The magnetization curve of the spin-(1, ½, ½) Heisenberg isosceles triangular tube

Each cell n ∈ ℤ has spins aₙ, bₙ and cₙ of lengths 1, ½ and ½ (ħ = 1), and

H = H₀ − h Sᶻ_total, with H₀ = Σₙ [aₙ·aₙ₊₁ + bₙ·bₙ₊₁ + cₙ·cₙ₊₁ + 2 (aₙ·bₙ + bₙ·cₙ) + 0.5 aₙ·cₙ].

Bound M, the ground state's Sᶻ per cell, for h ≥ 0.

Bounds on energies, M and h are rounded outwards (lower ones down, upper ones up). Widths come from the printed bounds.

Let e(h) be the ground-state energy per cell. At h = 4.2, the translates of

K = a₂·a₃ + b₂·b₃ + c₁·c₂ + 1.25 a₂·b₂ + 0.75 a₃·b₃ + 2 b₂·c₂ + 0.5 a₂·c₂ − 2.25 aᶻ₂ − 1.95 aᶻ₃ − 3 bᶻ₂ − 1.2 bᶻ₃ − 0.75 cᶻ₁ − 3.45 cᶻ₂

add up to H. The lowest sectors of K begin at −5.607 for total Sᶻ = 0 (36 states), −6.420 for 1 (30), −6.5862 for 2 (17) and −6.386 for 3 (6). So e(4.2) ≥ −6.587.

Below, L ≤ e comes in the same way from clusters of up to eight spins, with the best added operator that cancels between translates. These are separate certificates, which are not printed, and L(4.2) = −6.37 improves on the bound from K. A matrix-product state with ⟨H₀⟩ ≤ ε and magnetization m (both rounded safely) gives e ≤ U = ε − hm, rounded up. Reversing all spins shows that M ≥ 0 for h > 0. A ground state at h is a trial state at h′, so (h′ − h)M ≤ U(h) − L(h′), and the best h′ on each side gives the last column. A cluster certificate proves M = 2 for h > 6.607.

h | ε | m | U | L | proved M
0 | −3.846 | 0 | −3.846 | −4.039 | within ±0.27
0.6 | −3.803 | 0.1245 | −3.8777 | −4.056 | 0 to 0.42
1.2 | −3.6481 | 0.2955 | −4.0027 | −4.159 | 0 to 0.60
1.8 | −3.364 | 0.4844 | −4.2359 | −4.376 | 0.14 to 0.77
2.4 | −2.962 | 0.676 | −4.5844 | −4.721 | 0.35 to 0.95
3 | −2.4485 | 0.8661 | −5.0468 | −5.151 | 0.55 to 1.11
3.6 | −1.9895 | 1.0082 | −5.619 | −5.736 | 0.78 to 1.26
4.2 | −1.2737 | 1.1922 | −6.2809 | −6.37 | 0.94 to 1.42
4.8 | −0.5172 | 1.3604 | −7.0471 | −7.156 | 1.12 to 1.55
5.4 | 0.3006 | 1.5208 | −7.9117 | −7.975 | 1.28 to 1.71
6 | 1.2428 | 1.6859 | −8.8726 | −8.954 | 1.49 to 1.80
6.6 | 3.0447 | 1.9689 | −9.95 | −9.9523 | 1.66 to 2
7.2 | 3.25 | 2 | −11.15 | −11.15 | 2

The trial magnetization rises at every step of this grid until it saturates.

At h = 3.6, the rows 3 and 4.2 give (−5.151 + 5.619)/0.6 ≤ M ≤ (−5.619 + 6.37)/0.6. That interval depends on the cluster (a run of sites in the order a₁, b₁, c₁, a₂, …) as follows.

best of up to three clusters of each length, by the sum of both L | L(3) | L(4.2) | M(3.6) | width, as a part of saturation | time
a₁…c₂ | −5.371 | −6.571 | 0.41 to 1.59 | 59% | 0.2 s
a₁…a₃ | −5.175 | −6.415 | 0.74 to 1.33 | 30% | 1 s
first table (up to 8 spins) | −5.151 | −6.37 | 0.78 to 1.26 | 24% | 5 s

The rounded table can't prove an exactly flat plateau, but it limits how wide one can be. A state of magnetization M has ⟨H₀⟩ ≥ L + hM for every row of the first table. To be a ground state it must lie at or below every trial energy, which is possible only between the fields listed here for chosen values of M.

M | ⟨H₀⟩ ≥ | lowest h | highest h
0 | −4.039 | 0 | (−3.6481 + 4.039)/0.2955 ≤ 1.33
1 | −2.136 | (−2.136 + 2.962)/(1 − 0.676) ≥ 2.54 | (−1.2737 + 2.136)/(1.1922 − 1) ≤ 4.49